A particle on a graph of seven sites and ten bonds with one lead

A particle hops with amplitude −1 along the bonds 1–2, 1–3, 2–4, 3–5, 3–6, 3–7, 4–7, 5–6, 5–7, 6–7, and along semi-infinite chains: one at site 6. The graph's sites have energies ε, and the chains' sites 0. Is the bottom of the spectrum, E₀, a bound state below the band edge −2?
  (a) ε = (2, 2, 3, 2, 1, 0, 3)
  (b) ε = (0, −1, 1, −1, 0, 0, −1)
  (c) ε = (0, 0, 0, 0, 0, 0, 0)
  (d) ε = (−1, 0, −1, 0, 0, 1, 1)

Bounds are rounded outwards (lower ones down, upper ones up). Percentages come from the rounded numbers as printed.

(a) No hopping is positive, so for any positive ψ, H minus the ratios Hψ/ψ is a sum of squares. The least ratio is therefore a lower bound, even if ψ is not normalizable. Let ψ change by a factor x with each step out along a chain, where the ratio is then −x − 1/x. With x = 5/7 and ψ = (2, 1, 7, 2, 10, 17, 7), Hψ on the graph is
  4 − 1 − 7 = −4, 2 − 2 − 2 = −2, 21 − 2 − 10 − 17 − 7 = −15, 4 − 1 − 7 = −4, 10 − 7 − 17 − 7 = −21, −7 − 10 − 7 − 85/7 = −253/7, 21 − 7 − 2 − 10 − 17 = −15
The least ratio is −15/7 there and −74/35 outside, so E₀ ≥ −15/7 ≥ −2.1429.

For an upper bound, take x = 5/7 and ψ = (1, 0, 3, 1, 4, 7, 3). A chain at site i has the amplitudes ψᵢx, ψᵢx², …, which add ψᵢ²x²/(1 − x²) to the squared norm and −2ψᵢ²x/(1 − x²) to the energy. Over the chains Σψᵢ² = 49, so ⟨H⟩ = [−2(3 + 12 + 21 + 9 + 3 + 28 + 12 + 21) + 2 + 27 + 2 + 16 + 27 − 49·(35/12)]/[85 + 49·(25/24)] = −6886/3265 ≤ −2.1090. As that is below −2, the particle binds.

Hence −2.1429 ≤ E₀ ≤ −2.1090, a gap of 31% of the trial state's binding energy (2.109 − 2 = 0.109). Numerically (uncertified) E₀ ≈ −2.1191, so the lower bound has 70% of the slack.

(b) With x = 1/3 and ψ = (8, 10, 17, 16, 19, 21, 29), Hψ is
  −10 − 17 = −27, −10 − 8 − 16 = −34, 17 − 8 − 19 − 21 − 29 = −60, −16 − 10 − 29 = −55, −17 − 21 − 29 = −67, −17 − 19 − 29 − 7 = −72, −29 − 17 − 16 − 19 − 21 = −102
The least ratio is −60/17 there and −10/3 outside, so E₀ ≥ −60/17 ≥ −3.5295.

For an upper bound, take x = 1/3 and ψ = (2, 3, 5, 5, 6, 6, 9). Over the chains Σψᵢ² = 36, so ⟨H⟩ = [−2(6 + 10 + 15 + 30 + 30 + 45 + 45 + 36 + 54 + 54) − 9 + 25 − 25 − 81 − 36·(3/4)]/[216 + 36·(1/8)] = −1534/441 ≤ −3.4784. As that is below −2, the particle binds.

Hence −3.5295 ≤ E₀ ≤ −3.4784, a gap of 3.5% of the trial state's binding energy (3.4784 − 2 = 1.4784). Numerically E₀ ≈ −3.4836, so the lower bound has 90% of the slack.

(c) With x = 3/8 and ψ = (9, 6, 23, 9, 21, 23, 23), Hψ is
  −6 − 23 = −29, −9 − 9 = −18, −9 − 21 − 23 − 23 = −76, −6 − 23 = −29, −23 − 23 − 23 = −69, −23 − 21 − 23 − 69/8 = −605/8, −23 − 9 − 21 − 23 = −76
The least ratio is −76/23 there and −73/24 outside, so E₀ ≥ −76/23 ≥ −3.3044.

For an upper bound, take x = 1/3 and ψ = (3, 2, 8, 3, 7, 8, 8). Over the chains Σψᵢ² = 64, so ⟨H⟩ = [−2(6 + 24 + 6 + 56 + 64 + 64 + 24 + 56 + 56 + 64) − 64·(3/4)]/[263 + 64·(1/8)] = −888/271 ≤ −3.2767. As that is below −2, the particle binds.

Hence −3.3044 ≤ E₀ ≤ −3.2767, a gap of 2.2% of the trial state's binding energy (3.2767 − 2 = 1.2767). Numerically E₀ ≈ −3.2784, so the lower bound has 94% of the slack.

(d) With x = 1/3 and ψ = (15, 7, 28, 7, 18, 16, 16), Hψ is
  −15 − 7 − 28 = −50, −15 − 7 = −22, −28 − 15 − 18 − 16 − 16 = −93, −7 − 16 = −23, −28 − 16 − 16 = −60, 16 − 28 − 18 − 16 − 16/3 = −154/3, 16 − 28 − 7 − 18 − 16 = −53
The least ratio is −10/3 there and −10/3 outside, so E₀ ≥ −10/3 ≥ −3.3334.

For an upper bound, take x = 1/3 and ψ = (5, 2, 9, 2, 6, 5, 5). Over the chains Σψᵢ² = 25, so ⟨H⟩ = [−2(10 + 45 + 4 + 54 + 45 + 45 + 10 + 30 + 30 + 25) − 25 − 81 + 25 + 25 − 25·(3/4)]/[200 + 25·(1/8)] = −5366/1625 ≤ −3.3021. As that is below −2, the particle binds.

Hence −3.3334 ≤ E₀ ≤ −3.3021, a gap of 2.4% of the trial state's binding energy (3.3021 − 2 = 1.3021). Numerically E₀ ≈ −3.3043, so the lower bound has 93% of the slack.